Casimir inequalities for the spin-(½, 1, ½) Heisenberg three-leg ladder

Each cell n ∈ ℤ has spins aₙ, bₙ and cₙ of lengths ½, 1 and ½ (ħ = 1), and

H = Σₙ [−aₙ·aₙ₊₁ − bₙ·bₙ₊₁ − cₙ·cₙ₊₁ + aₙ·bₙ + bₙ·cₙ].

Bound the ground-state energy per cell, e, in exact rationals by adding angular momenta.

Bounds and percentage ranges are rounded outwards (lower ends down, upper ends up). The gap and percentages come from the printed bounds.

Averaged over n, let x = ⟨aₙ·aₙ₊₁ + cₙ·cₙ₊₁⟩/2, y = ⟨bₙ·bₙ₊₁⟩ and z = ⟨aₙ·bₙ + bₙ·cₙ⟩/2, so that e = −2x − y + 2z. A block here is two groups of spins, with one coupling inside each and one between them. The pairs in a group of total length A add up to [A(A + 1) − Σs(s + 1)]/2, and groups of lengths A ≥ B have a scalar product in [−B(A + 1), AB]. A block's lowest level, averaged over its images under the lattice's symmetries, is a linear inequality on the means, and a linear program combines these.

Single bonds give x ≤ 1/4, y ≤ 1 and z ≥ −1, so e ≥ −1/2 − 1 − 2 = −7/2 = −3.5. Such blocks of three, four, five or six gain nothing in x, y and z alone.

All two-group blocks of up to six among seven consecutive spins (ordered a₁, b₁, c₁, a₂, …), with 10 unknowns, stay at −7/2.

From above, take products of blocks in which two groups at full length are coupled to their least total spin. The projection theorem gives the moments, and a bond between blocks has their product. Periods of 1, 2 and 3 cells were searched.
- Single spins, repeated every cell: point a₁, c₁ up and b₁ down. Then x = 1/4, y = 1 and z = −1/2, so e ≤ −5/2 = −2.5.
- Pairs: nothing lower was found.
- Up to five spins: nothing lower was found.

Numerically, weighted clusters of 11 spins certify e ≥ −2.950 (1 s for the best cluster tried), and a matrix-product state of bond dimension 32 certifies e ≤ −2.880 (2 s). The gap between the rational bounds −7/2 and −5/2 is 1.00, about 35% of |e| ≈ 2.880. By the numerical bounds, the rational lower bound's own error is 55 to 62% of that gap.

The matrix-product state has x = 0.217, y = 0.868 and z = −0.789 (uncertified). Its excess over −7/2 is the sum of each inequality's slack times its multiplier:

inequality | slack | multiplier | product
x ≤ 1/4 | 0.033 | 2 | 0.066
y ≤ 1 | 0.132 | 1 | 0.132
z ≥ −1 | 0.211 | 2 | 0.422

These products, from the rounded means, add up to 0.620.